Ground state of a quantum graph with two independent loops and six Dirichlet ends

The wires are AG, BC, BE, CD, EF, EH, FH, GI, AO, CO, DO, DO, FO, HO of length 1; AB, EG of length 2. On each, the Hamiltonian is −d²/dx². At an end marked O, ψ = 0. At the vertices A to I, ψ is continuous and its outgoing slopes add up to zero. Bound the lowest level λ₁.

Bounds are rounded outwards (lower ones down, upper ones up), and the tabulated energies are rounded up. Gaps come from the printed bounds.

The total length is 18, and cutting GI would isolate a part from O, so rearrangement onto an interval with one free end gives λ₁ ≥ π²/1296 ≥ 0.00761.

The torsion function w solves −w″ = 1. Its vertex values, named after the vertices, obey Σ(own − neighbour's)/ℓ = Σℓ/2, summed over a vertex's wires, of lengths ℓ:

5A − B − 2G = 4
−A + 5B − 2C − 2E = 4
−2B + 6C − 2D = 3
−2C + 6D = 3
−2B + 7E − 2F − G − 2H = 5
−2E + 6F − 2H = 3
−2A − E + 5G − 2I = 4
−2E − 2F + 6H = 3
−2G + 2I = 1

So (A, B, C, D, E, F, G, H, I) = (2350, 2556, 1398, 759, 2645, 1762, 3425, 1762, 3718)/586.

wire | ℓ | w, with x from the first end | maximum | ∫w | ∫w²
AB | 2 | 1175/293 + 689x/586 − x²/2 | 4.701 at x = 689/586 | 9.039 | 40.91
AG | 1 | 1175/293 + 684x/293 − x²/2 | 5.845 at G | 5.011 | 25.39
BC | 1 | 1278/293 − 865x/586 − x²/2 | 4.362 at B | 3.457 | 12.28
BE | 1 | 1278/293 + 191x/293 − x²/2 | 4.574 at x = 191/293 | 4.521 | 20.44
CD | 1 | 699/293 − 173x/293 − x²/2 | 2.386 at C | 1.924 | 3.80
EF | 1 | 2645/586 − 295x/293 − x²/2 | 4.514 at E | 3.844 | 14.96
EG | 2 | 2645/586 + 488x/293 − x²/2 | 5.901 at x = 488/293 | 11.025 | 61.12
EH | 1 | 2645/586 − 295x/293 − x²/2 | 4.514 at E | 3.844 | 14.96
FH | 1 | 881/293 + x/2 − x²/2 | 3.132 at x = 1/2 | 3.090 | 9.55
GI | 1 | 3425/586 + x − x²/2 | 6.345 at I | 6.178 | 38.19
AO | 1 | 1175/293 − 2057x/586 − x²/2 | 4.010 at A | 2.088 | 5.70
CO | 1 | 699/293 − 1105x/586 − x²/2 | 2.386 at C | 1.276 | 2.10
DO | 1 | 759/586 − 233x/293 − x²/2 | 1.295 at D | 0.731 | 0.68
DO | 1 | 759/586 − 233x/293 − x²/2 | 1.295 at D | 0.731 | 0.68
FO | 1 | 881/293 − 1469x/586 − x²/2 | 3.007 at F | 1.587 | 3.27
HO | 1 | 881/293 − 1469x/586 − x²/2 | 3.007 at H | 1.587 | 3.27

For a positive function, the least value of −w″/w is a lower bound (Barta), so λ₁ ≥ 1/max w ≥ 0.1576. As a trial state, w gives λ₁ ≤ ∫w/∫w² ≈ 59.93/257.3, at most 0.2330.

Grounding one more vertex (ψ = 0 there) gives a lowest level of at most λ₂. The new torsion function peaks at 3.561 for A, 23/5 for B, 134/23 for C, 6.230 for D, 3.843 for E, 5.395 for F, 2.983 for G, 5.395 for H and 3.658 for I. With G grounded it has A = 18/13, B = 38/13, C = 24/13, D = 29/26, E = 36/13, F = 111/52, H = 111/52, I = 1/2 and peaks on BE, so Barta gives λ₂ ≥ 0.335.

With more digits, the energy of w is 59.9317/257.314 ≈ 0.232913, and its variance is 18/257.314 − 0.232913² ≈ 0.015705. Temple's bound is 0.232913 − 0.015705/(0.335 − 0.232913), so λ₁ ≥ 0.0790, no better than Barta's 0.1576. Each further step solves −v″ = w and replaces w by v. The table gives its energy and variance, and Temple's bound both with λ₂ ≥ 0.335 and with λ₂ ≥ 0.687, which an exact count of levels proves.

step | upper | variance | lower, with 0.335 | with 0.687 | smaller gap/upper | time so far
1 | 0.23292 | 0.015705 | 0.0790 | 0.1983 | 15% | <1 ms
2 | 0.22301 | 0.0004134 | 0.21931 | 0.22211 | 0.40% | 2 ms
3 | 0.222329 | 3.5×10⁻⁵ | 0.222018 | 0.222253 | 0.034% | 5 ms
4 | 0.2222637 | 3.5×10⁻⁶ | 0.2222326 | 0.2222561 | 0.0034% | 7 ms